Casimir bounds for Cr₈Cu₄ as a trivalent cage of 2 triangles, 2 quadrilaterals, 2 pentagons and 2 hexagons

Sites 1, 2, 5, 6, 7, 8, 10, 11 are Cr³⁺ (s = 3/2); sites 3, 4, 9, 12 are Cu²⁺ (s = 1/2). H = Σ J Sᵢ·Sⱼ over 18 bonds (model values, cm⁻¹):
J = 20 on 3–4, 9–12
J = 10 on 1–3, 2–3, 4–5, 4–6, 7–12, 8–9, 9–10, 11–12
J = 8 on 1–2, 1–8, 2–10, 5–6, 5–11, 6–7, 7–8, 10–11
Bound E₀, the lowest of its 1,048,576 energies, by splitting H into solvable pieces.

Bounds are rounded outwards (lower ones down, upper ones up). Gaps, the slack and its shares come from the printed numbers.

If H is a sum of pieces, E₀ is at least the sum of their lowest eigenvalues. S(A) sums the spins on the sites A, so S(A)² = Σ s(s+1) + 2Σ Sᵢ·Sⱼ. Two such spins of sizes a and b, coupled to c (written a ⊗ b → c), have S(A)·S(B) = [c(c+1) − a(a+1) − b(b+1)]/2. Images are under the 4 symmetries generated by (1 2)(5 6)(7 11)(8 10) and (1 5)(2 6)(3 4)(7 10)(8 11)(9 12).

Minimizing each bond, E₀ ≥ −8×8×(3/2)×(3/2 + 1) − 8×10×(1/2)×(3/2 + 1) − 2×20×(1/2)×(1/2 + 1) = −370. That would need S₁·S(2,3,8) = −2×3.75 − 1.25 = −8.75, below its minimum −6.75.

A star is a site with some of its neighbours. A linear program shares the couplings among stars:
  10 S₃·S(1,2,4) ≥ −10×(1/2)×(7/2 + 1) = −22.5; likewise S₄·S(3,5,6)
  10 S₉·S(8,10,12) ≥ −10×(1/2)×(7/2 + 1) = −22.5; likewise S₁₂·S(7,9,11)
  4 S₁·S(2,8) ≥ −4×(3/2)×(3 + 1) = −24; likewise S₂·S(1,10), S₅·S(6,11) and S₆·S(5,7)
  4 S₇·S(6,8) ≥ −4×(3/2)×(3 + 1) = −24; likewise S₈·S(1,7), S₁₀·S(2,11) and S₁₁·S(5,10)
Pairs in several pieces get their full J: 2×4 = 8 on 1–2, 1–8, 7–8; 2×10 = 20 on 3–4, 9–12 (and pairs equivalent by symmetry). So E₀ ≥ −2×22.5 − 2×22.5 − 4×24 − 4×24 = −282. Triangles such as S(1,2,3)² gain nothing. Bicliques such as S(7,9)·S(8,12) gain nothing.

Any state's mean energy bounds E₀ from above. A collinear state with 2, 3, 6, 8, 9, 11 down frustrates 2–3, 4–5, 7–12, 8–9 and gives −8×18 − 4×7.5 − 2×5 + 4×7.5 = −154. In a coupled state Sᵢ acts as gᵢS(A) (projection theorem), with g = 1 at first. Joining A to B adds the energy K times the product S(A)·S(B), where K = Σ J gᵢgⱼ over the bonds between them:
  Align S(1,7) to 3: g = 1/2.
  Align S(2,6) to 3: g = 1/2.
  Align S(5,10) to 3: g = 1/2.
  Align S(8,12) to 2: g = 1/4 for s = 1/2 and 3/4 for s = 3/2.
  S₃ with S₄, 1/2 ⊗ 1/2 → 0: product (0 − 0.75 − 0.75)/2 = −0.75, K = 20, energy −15.
  S(5,10) with S₁₁, 3 ⊗ 3/2 → 3/2: product (3.75 − 12 − 3.75)/2 = −6, K = 2×8×(1/2) = 8, energy −48; g scales by (12 − 6)/3.75 = 8/5 and −3/5.
  S(2,6) with S(5,10,11), 3 ⊗ 3/2 → 3/2: product (3.75 − 12 − 3.75)/2 = −6, K = 2×8×(1/2)×(4/5) = 6.4, energy −38.4; g scales by (12 − 6)/3.75 = 8/5 and −3/5.
  S(1,7) with S(2,5,6,10,11), 3 ⊗ 3/2 → 3/2: product (3.75 − 12 − 3.75)/2 = −6, K = 2×8×(1/2)×(4/5) = 6.4, energy −38.4; g scales by (12 − 6)/3.75 = 8/5 and −3/5.
  S(1,2,5,6,7,10,11) with S₉, 3/2 ⊗ 1/2 → 2: product (6 − 3.75 − 0.75)/2 = 0.75, K = 10×(36/125) = 2.88, energy 2.16; g scales by (3.75 + 0.75)/6 = 3/4 and 1/4.
  S(1,2,5,6,7,9,10,11) with S(8,12), 2 ⊗ 2 → 0: product (0 − 6 − 6)/2 = −6, K = 2×8×(3/5)×(3/4) + 10×(1/4)×(3/5) + 10×(1/4)×(3/4) + 20×(1/4)×(1/4) + 10×(−81/500)×(1/4) = 11.42, energy −68.52.
So E₀ ≤ −15 − 48 − 2×38.4 + 2.16 − 68.52 = −206.16, with S = 0.

method | certified E₀ | relative gap to −226.42
18 bonds | ≥ −370.00 | 63%
+ 48 stars | ≥ −282.00 | 25%
+ 2 triangles | ≥ −282.00 | 25%
+ 2 bicliques | ≥ −282.00 | 25%
+ mixtures of S(A)², S(B)², S(A)·S(B) on pairs, ≤ 6 connected sites, stars or bicliques (0.1 s) | ≥ −251.08 | 11%
SDP, ⟨O†O⟩ ≥ 0 for O linear in the spins (22 moments, <0.1 s) | ≥ −317.74 | 40%
SDP, O quadratic (547 moments, 0.4 s) | ≥ −230.83 | 1.9%
collinear | ≤ −154.00 | 32%
coupled | ≤ −206.16 | 8.9%
matrix-product state (80 multiplets kept, S = 0, 0.9 s) | ≤ −226.42 | 0

Uncertified ⟨Sᵢ·Sⱼ⟩, averaged over images, in the matrix-product state (coupled state in brackets): −2.45 (−2.40) on 1–2, −0.25 (0.00) on 1–3, −2.78 (−2.63) on 1–8, −0.61 (−0.75) on 3–4, −2.82 (−2.85) on 7–8, −0.52 (−0.39) on 7–12, −0.52 (−0.38) on 9–12. The last split's slack, −226.42 + 282 = 55.58, divides among its pieces by how far their means in that state (from unrounded correlations) exceed their minima:
piece | mean | minimum | share with images
10 S₃·S(1,2,4) | −11.1 | −22.5 | 41%
10 S₉·S(8,10,12) | −15.5 | −22.5 | 25%
4 S₁·S(2,8) | −20.9 | −24 | 22%
4 S₇·S(6,8) | −22.4 | −24 | 12%